Moment hierarchy for the mixed-field Ising antiferromagnet on a modulated kagome lattice, J = (0.5, 0.4, 1), g = 1.2, h = 1.2

Spins 1/2 with Pauli matrices X, Y, Z sit on an infinite kagome lattice with a periodic pattern of couplings. Its 2D cell has three sites (A1, A2, B), and B(−1,1) is B shifted by (−1,1) cells. Each cell's six bonds form three symmetry classes:
class 1, J₁ = 0.5: A1–B(−1,1), A2–B (making three-site paths)
class 2, J₂ = 0.4: A1–A2, A1–A2(0,1) (making chains)
class 3, J₃ = 1: A1–B, A2–B(−1,0) (making three-site paths)
H = Σ J ZᵢZⱼ − h Σ Xᵢ − g Σ Zᵢ counts each bond once, with g = 1.2 and h = 1.2. Bound the ground-state energy per site, e.

Bounds and proved ranges are rounded outwards (lower ends down, upper ends up). Gaps and percentages come from the printed numbers.

Let z₁, z₂, z₃ be the means of ⟨ZZ⟩ over each class, x(A), x(B) those of ⟨X⟩ over each letter's sites and m(A), m(B) those of ⟨Z⟩ over each letter's sites. Then e = (1/3)z₁ + (4/15)z₂ + (2/3)z₃ − 0.8 x(A) − 0.4 x(B) − 0.8 m(A) − 0.4 m(B). Squares give a first bound. Products are symmetrized, so that anticommuting strings cancel, and a string outside H is bounded by ±1.
Call A1 site 0 and B(−1,1), A2, A2(0,1), B sites 1 to 4, with T₁ = Z₀Z₁, T₂ = Z₀Z₂+Z₀Z₃, T₃ = Z₀Z₄, T₄ = X₀ and T₅ = Z₀. For V = −1.36 − 0.06 T₁ − 0.13 T₂ − 0.53 T₃ + T₄ + 0.68 T₅,
  0 ≤ V² = 1.8496 + 0.1632 T₁ + 0.3536 T₂ + 1.4416 T₃ − 2.72 T₄ − 1.8496 T₅ + 0.0036 T₁² + 0.0156 T₁T₂ + 0.0636 T₁T₃ − 0.12 T₁T₄ − 0.0816 T₁T₅ + 0.0169 T₂² + 0.1378 T₂T₃ − 0.26 T₂T₄ − 0.1768 T₂T₅ + 0.2809 T₃² − 1.06 T₃T₄ − 0.7208 T₃T₅ + T₄² + 1.36 T₄T₅ + 0.4624 T₅².
On average T₁ = z₁, T₂ = 2z₂, T₃ = z₃, T₄ = x(A), T₅ = m(A), T₁² = 1, T₁T₂ ≤ 1 + z₃, T₁T₃ ≤ 1, T₁T₄ = 0, T₁T₅ = m(B), T₂² ≤ 4, T₂T₃ ≤ 1 + z₁, T₂T₄ = 0, T₂T₅ = 2m(A), T₃² = 1, T₃T₄ = 0, T₃T₅ = m(B), T₄² = 1, T₄T₅ = 0 and T₅² = 1, so 0.301 z₁ + 0.7072 z₂ + 1.4572 z₃ − 2.72 x(A) − 2.2032 m(A) − 0.8024 m(B) ≥ −3.8811.
Call B site 0 and A2, A1(1,−1), A1, A2(1,0) sites 1 to 4, with T₁ = Z₀Z₁+Z₀Z₂, T₂ = Z₀Z₃+Z₀Z₄, T₃ = X₀ and T₄ = Z₀. For V = −1.34 − 0.3 T₁ − 0.3 T₂ + T₃ + 0.42 T₄,
  0 ≤ V² = 1.7956 + 0.804 T₁ + 0.804 T₂ − 2.68 T₃ − 1.1256 T₄ + 0.09 T₁² + 0.18 T₁T₂ − 0.6 T₁T₃ − 0.252 T₁T₄ + 0.09 T₂² − 0.6 T₂T₃ − 0.252 T₂T₄ + T₃² + 0.84 T₃T₄ + 0.1764 T₄².
On average T₁ = 2z₁, T₂ = 2z₃, T₃ = x(B), T₄ = m(B), T₁² ≤ 4, T₁T₂ ≤ 2 + 2z₂, T₁T₃ = 0, T₁T₄ = 2m(A), T₂² ≤ 4, T₂T₃ = 0, T₂T₄ = 2m(A), T₃² = 1, T₃T₄ = 0 and T₄² = 1, so 1.608 z₁ + 0.36 z₂ + 1.608 z₃ − 2.68 x(B) − 1.008 m(A) − 1.1256 m(B) ≥ −4.052.
Multiplying by 5/17 and 0.1481 and adding gives e ≥ −1.74161 + R, with the remainder R = 0.00666 z₁ + 0.00536 z₂ − 0.00007 z₃ − 0.0031 x(B) − 0.00272 m(A) + 0.00271 m(B) (rounded away from zero). Since z₁ ≥ −1, z₂ ≥ −1, z₃ ≤ 1, x(B) ≤ 1, m(A) ≤ 1 and m(B) ≥ −1, R ≥ −0.02062. So e ≥ −1.7623.

Any state bounds e from above. These repeat a unit along the given cell vectors, perhaps with commuting or disjoint gates on top, so that interval arithmetic can evaluate them on the infinite lattice.
optimized unit | repeated by | e ≤
three unentangled spins | (1,0) (0,1) | −1.5150
three spins with 6 commuting gates exp(−iθSᶻSᶻ), one a bond, in local axes | (1,0) (0,1) | −1.5540
one 15-site cluster | (2,−3) (1,1) | −1.5536
one 12-site cluster joined by two 4-site gates | (2,−2) (1,1) | −1.5600

The matrix ⟨P†Q⟩ over any list of operators is positive semidefinite in every state. A ground state averaged over symmetries keeps its energy, so entries can be equated under translations and 2 point operations, and many vanish or coincide by spin symmetries and time reversal. Optimizing over the remaining entries, or moments, is a semidefinite program, whose dual certificate is verified in interval arithmetic. Lists are centred on A1 and B, with 1 included, and reach is the sum of an operator's sites' distances from the centre, in bonds. For example, with A1, B(−1,1), A2, B as sites 0 to 3, the matrix's real part includes
P \ Q | Z₀ | Z₁ | Z₂ | Z₃ | iY₀
Z₀ | 1 | z₁ | z₂ | z₃ | x(A)
Z₁ | z₁ | 1 | ⟨Z₁Z₂⟩ | ⟨Z₁Z₃⟩ | 0
Z₂ | z₂ | ⟨Z₁Z₂⟩ | 1 | z₁ | 0
Z₃ | z₃ | ⟨Z₁Z₃⟩ | z₁ | 1 | 0
iY₀ | x(A) | 0 | 0 | 0 | 1

rung | operators added (how many at each centre) | moments | e ≥ | relative gap to −1.5600 | seconds
1 | X, Y, Z to reach 1 (15+15); H's own bond strings to reach 1 (4+4) | 75 | −1.5799 | 1.3% | <0.1
2 | X, Y, Z to reach 2 (39+39); H's own bond strings to reach 2 (6+6) | 291 | −1.5695 | 0.61% | 0.1
3 | other Pauli strings on bonds to reach 2 (48+48) | 1180 | −1.5632 | 0.21% | 0.9
4 | X, Y, Z to reach 4 (135+135); H's own bond strings to reach 6 (44+44) | 4274 | −1.5620 | 0.13% | 27

Starting from rung 3's −1.5632, each group of operators is either dropped or extended by one shell, and the extensions' gains were used to choose rung 4:
operators | e ≥ if dropped | next reach (how many) | moments | e ≥ if extended
X, Y, Z | −1.5739 | 3 (81+81) | 2003 | −1.5624
H's own bond strings | −1.5635 | 3 (14+14) | 1438 | −1.5631
other Pauli strings on bonds | −1.5695 | not run | – | –
Dropping X, Y, Z costs most, 0.0107 or 334% of that rung's gap. Of the extensions that were run, that of X, Y, Z gains most, 0.0008 or 25% of that rung's gap.

Rung 4 raises the −1.7623 worked out above to −1.5620, with a separate certificate that isn't printed. So −1.5620 ≤ e ≤ −1.5600. Diagonalizing 12 sites with periods (2,−2) (1,1) gives an uncertified −1.5624, which the lower bound rules out for the infinite lattice. Minimizing and maximizing a mean under rung 3 and e ≤ −1.5600 bounds it too.
symmetry-averaged mean | rung 4, uncertified | best trial state | proved range
z₁ | −0.334 | −0.333 | −0.451 to −0.223
z₂ | 0.371 | 0.387 | 0.238 to 0.489
z₃ | −0.448 | −0.451 | not run
x(A) | 0.719 | 0.716 | not run
x(B) | 0.826 | 0.828 | not run
m(A) | 0.623 | 0.633 | not run
m(B) | −0.382 | −0.399 | −0.528 to −0.197
ZZ on A1–A2(1,0) (2 steps) | 0.462 | not run | 0.347 to 0.564
ZZ on A1–B(−1,0) (2 steps) | −0.231 | not run | −0.382 to −0.072
ZZ on A1–A1(1,0) (3 steps) | 0.384 | not run | 0.218 to 0.525
ZZ on A1–A2(−1,0) (3 steps) | 0.386 | not run | not run
ZZ on A1–A1(1,1) (4 steps) | 0.388 | not run | not run

At other values of h, rung 3 and a state with commuting gates, its repeating unit and angles chosen afresh for each row, give these bounds, beside some of the rung's uncertified means:
h | e ≥ | e ≤ | relative gap | x(A) | x(B) | ZZ on A1–A2(1,0)
0.45 | −1.1884 | −1.1883 | 0.0084% | 0.24 | 0.27 | 0.94
0.7 | −1.2698 | −1.2688 | 0.079% | 0.39 | 0.45 | 0.84
0.95 | −1.3939 | −1.3894 | 0.32% | 0.56 | 0.66 | 0.67
1.45 | −1.7649 | −1.7558 | 0.52% | 0.82 | 0.90 | 0.31
1.7 | −1.9830 | −1.9759 | 0.36% | 0.88 | 0.92 | 0.22
2.2 | −2.4402 | −2.4361 | 0.17% | 0.92 | 0.95 | 0.14